One electron on the bare nuclei of C₃H₆O (SMILES OC1CC1)

The 10 nuclei of C₃H₆O are fixed by this idealized Z-matrix, in bohr and degrees:
O1
C2 O1 2.7
C3 C2 2.85 O1 115
C4 C3 2.85 C2 60 O1 −105
H5 O1 1.85 C2 111 C3 150
H6 C2 2.05 O1 118 H5 −60
H7 C3 2.05 C2 118 C4 110
H8 C3 2.05 C2 118 C4 −110
H9 C4 2.05 C2 118 C3 −105
H10 C4 2.05 C2 118 C3 110
One nonrelativistic electron in ℝ³ has H = −½Δ − Σ Zᵢ/rᵢ in atomic units. We enclose the deepest levels of this ion, C₃H₆O³¹⁺.

Bounds are rounded outwards (lower ones down, upper ones up). Percentages come from the printed numbers.

Near a nucleus Z, the other 9 attract by Φ + U₁ + U₂ + …, where the multipole Uₗ has the angular mean square (Mₗrˡ)²/(2l+1), so M₁ is the field. Its 1s level should be near e = −Z²/2 − Φ. Distances are shown rounded, but all sums use them unrounded.
O1: Φ = 6/2.7 + 6/4.68 + 6/4.67 + 1/1.85 + 1/4.09 + 1/4.998 + 1/6.41 + 1/4.97 + 1/6.39 ≈ 6.288, so e ≈ −38.288. The fields, 0.82 from C2, 0.29 from H5, 0.28 from C4, 0.27 from C3 and 5 more, combine to M₁ = 1.35; M₂ = 0.381 and M₃ = 0.175.
C2: Φ = 8/2.7 + 2×6/2.85 + 1/3.78 + 1/2.05 + 4×1/4.22 ≈ 8.874, so e ≈ −26.874. The fields, 1.1 from O1, 0.74 from C3, 0.74 from C4, 0.24 from H6 and 5 more, combine to M₁ = 1.10; M₂ = 0.416 and M₃ = 0.280.
C3: Φ = 8/4.68 + 2×6/2.85 + 1/6.18 + 1/4.25 + 2×1/2.05 + 1/4.17 + 1/4.26 ≈ 7.766, so e ≈ −25.766. The fields, 0.74 from C2, 0.74 from C4, 0.37 from O1, 0.24 from H7 and 5 more, combine to M₁ = 1.42; M₂ = 0.349 and M₃ = 0.192.
C4: Φ = 8/4.67 + 2×6/2.85 + 1/5.41 + 1/4.19 + 2×1/4.26 + 2×1/2.05 ≈ 7.793, so e ≈ −25.793. The fields, 0.74 from C2, 0.74 from C3, 0.37 from O1, 0.24 from H9 and 5 more, combine to M₁ = 1.43; M₂ = 0.339 and M₃ = 0.192.

Cutting space into disjoint balls and their exterior, with Neumann conditions, lowers every level. For a nucleus alone in a ball of radius d, the slopes of hydrogen's regular s and p solutions at Zd give floors, in units of Z²: O (d = 1.1) has its first two levels above −0.501×64 and −0.151×64; C (d = 0.9) has its first two levels above −0.504×36 and −0.183×36; H (d = 0.6) has no level under −2.557. In C2's ball the others attract by at most Σ Z/(distance − 0.9) ≈ 8/1.8 + 2×6/1.95 + 1/2.88 + 1/1.15 + 4×1/3.32, which rounds up to 13.1. The exterior's potential is harmonic, so it is lowest on some ball's surface. For each ball, here are that attraction, the floors under its first two levels, and the floor under the potential on its surface.
ball | others | first | second | surface
O1 | 9.7 | −41.8 | −19.4 | −17.0
C2 | 13.1 | −31.3 | −19.7 | −19.8
C3 | 11.1 | −29.3 | −17.7 | −17.8
C4 | 11.2 | −29.4 | −17.8 | −17.9
H5 (the worst H) | 11.6 | −14.2 | – | −13.3
So at most 4 levels lie under ρ = −19.8, set by C2's surface, and the ground energy is at least −41.8, against −512 for the united atom.

With that count, Temple's lower bound lies about σ²/(−19.8 − e) under the energy of a trial function with variance σ². A plain 1s has σ² ≈ M₁²/Z² + 9M₂²/2Z⁴ + 45M₃²/Z⁶. The factor 1 + Σ Uₗ(1/(lZ²) + r/((l+1)Z)), over l ≤ L, cancels those multipoles and gains about 9M₁²/4Z⁴ + 15M₂²/2Z⁶ + 525M₃²/8Z⁸.
O1: σ² ≈ 1.35²/64 + 0.381²/910 + 0.175²/5825 ≈ 0.029, and with every remainder bounded it is at most 0.029, costing 0.029/18.5 = 0.0016. Polarizing gains 0.0010 + 4.2×10⁻⁶ + 1.2×10⁻⁷, and leaves σ² ≤ 0.00022, 1.6×10⁻⁵, 8.6×10⁻⁶ for L = 1, 2, 3.
C2: σ² ≈ 1.10²/36 + 0.416²/288 + 0.280²/1037 ≈ 0.034, and with every remainder bounded it is at most 0.035, costing 0.035/7.07 = 0.0050. Polarizing gains 0.0021 + 2.8×10⁻⁵ + 3.1×10⁻⁶, and leaves σ² ≤ 0.00076, 0.00015, 4.6×10⁻⁵ for L = 1, 2, 3.
C3: σ² ≈ 1.42²/36 + 0.349²/288 + 0.192²/1037 ≈ 0.056, and with every remainder bounded it is at most 0.058, costing 0.058/5.97 = 0.0097. Polarizing gains 0.0035 + 2.0×10⁻⁵ + 1.4×10⁻⁶, and leaves σ² ≤ 0.00087, 0.00017, 0.00013 for L = 1, 2, 3.
C4: σ² ≈ 1.43²/36 + 0.339²/288 + 0.192²/1037 ≈ 0.057, and with every remainder bounded it is at most 0.058, costing 0.058/5.99 = 0.0097. Polarizing gains 0.0036 + 1.8×10⁻⁵ + 1.4×10⁻⁶, and leaves σ² ≤ 0.00084, 0.00017, 0.00013 for L = 1, 2, 3.

Lehmann's method treats the 4 functions together: if (H−λ)(H−ρ) is negative on the span of m of them, m levels lie between λ and ρ. Terms between sites are bounded by Cauchy–Schwarz. This and Ritz's upper bounds take 0.4 s of interval arithmetic. The table has each level's enclosure without polarization, its widths before rounding as L grows, and the best enclosure.
level | near | L=0 | widths at L=1, 2, 3 | best | width/Φ
1 | O1 | [−38.2898, −38.2881] | 1×10⁻⁵, 8×10⁻⁷, 4×10⁻⁷ | [−38.2891988, −38.2891983] | 8×10⁻⁶%
2 | C2 | [−26.8785, −26.8736] | 0.0001, 2×10⁻⁵, 7×10⁻⁶ | [−26.875731, −26.875724] | 8×10⁻⁵%
3 | C4 | [−25.8027, −25.7930] | 0.0001, 4×10⁻⁵, 3×10⁻⁵ | [−25.79663, −25.79659] | 0.0005%
4 | C3 | [−25.7761, −25.7664] | 0.0002, 4×10⁻⁵, 3×10⁻⁵ | [−25.77006, −25.77002] | 0.0005%

The C levels spread over at least 1.10, from C2 up to C3. To more digits C4's e is in [−25.7930189, −25.7930188], so level 3 lies between 0.00357 and 0.00362 below it. The balls' −41.8 was 9.2% too low.